Densest packings on the rock-salt lattice that avoid given separations

The infinite rock-salt lattice consists of the integer points (x, y, z), of type A where x + y + z is even and B where it is odd, with metric R² = x² + y² + z². Each site has an occupation n = 0 or 1. Pairs fall into symmetry classes, and no two particles may form a pair of an excluded class.

class | R² | example | pairs per site
2 | 2 | (0,0,0) to (1,1,0), A–A | 3
2′ | 2 | (1,0,0) to (0,1,0), B–B | 3
3 | 3 | (0,0,0) to (1,1,1), A–B | 4
4 | 4 | (0,0,0) to (2,0,0), A–A | 3/2
6 | 6 | (0,0,0) to (2,1,1), A–A | 6

Bound the greatest density θ of this hard-core gas, over all configurations, when the excluded classes are {2, 3}, {2, 2′, 3}, {2, 2′, 3, 4} or {2, 2′, 3, 4, 6}.

An inequality that holds in every state of a small cluster can be averaged over all the cluster's symmetry images. That makes it a linear constraint on θ = ⟨n⟩ in any configuration, periodic or not. Below, a, b, c, … are the values on a cluster's sites, in order, and brackets give the classes of their pairs. In terms of the densities on each type of site, θ = (θ_A + θ_B)/2.

Excluding {2, 3}.
On the pair a (0,0,0), b (1,1,1) [types AB; excluded], ⟨(1−a)(1−b)⟩ = 1 − θ_A − θ_B ≥ 0. Hence θ ≤ 1/2.
With vacancies on type A and particles on type B, θ = 1/2 is attained.

Excluding {2, 2′, 3}.
On the regular tetrahedron a (0,0,0), b (1,1,0), c (1,0,1), d (0,1,1) [types AAAA; all pairs excluded], only one particle fits, so 1 − 4θ_A ≥ 0. That gains nothing yet.
On the regular tetrahedron a (1,0,0), b (0,1,0), c (0,0,1), d (1,1,1) [types BBBB; all pairs excluded], only one particle fits, so 1 − 4θ_B ≥ 0. With the constraints so far, θ ≤ 1/4.
With particles only at (0,0,0), (1,0,0), with periods (2,0,0), (0,2,0), (0,0,2) (8-site cell, space group P4/mmm), θ = 1/4 is attained.

Excluding {2, 2′, 3, 4}.
On a (1,0,−1), b (1,−1,0), c (0,0,0), d (1,0,0), e (2,0,0), f (0,1,0), g (1,1,0), k (0,0,1), l (1,0,1), m (1,1,1) [types AAABABABAB], add these lines, whose means follow the arrows:
  −2(c + g + l) → −6θ_A
  d − 2(f + k + m) → −5θ_B
  2(cf + ck + fg + gm + kl + lm) − (cd + dg + dl) − 3(ad + bd + de) → 0, in a further class 1, with R² = 1
Over 29 allowed states the least sum is −2, so 2 − 6θ_A − 5θ_B ≥ 0. With the constraints so far, θ ≤ 3/16.
With particles only at (0,0,0), (0,0,1), (0,0,3), with periods (2,2,0), (2,0,2), (0,2,2) (16-site cell, space group I4/mmm), θ = 3/16 is attained.

Excluding {2, 2′, 3, 4, 6}. The bound θ ≤ 3/16 still holds.
With the same packing, θ = 3/16 is attained.

excluded classes | sites in the largest cluster that the bound uses | upper bound | packing's density | gap relative to that density
{2, 3} | 2 | 1/2 | 1/2 | 0
{2, 2′, 3} | 4 | 1/4 | 1/4 | 0
{2, 2′, 3, 4} | 10 | 3/16 | 3/16 | 0
{2, 2′, 3, 4, 6} | 10 | 3/16 | 3/16 | 0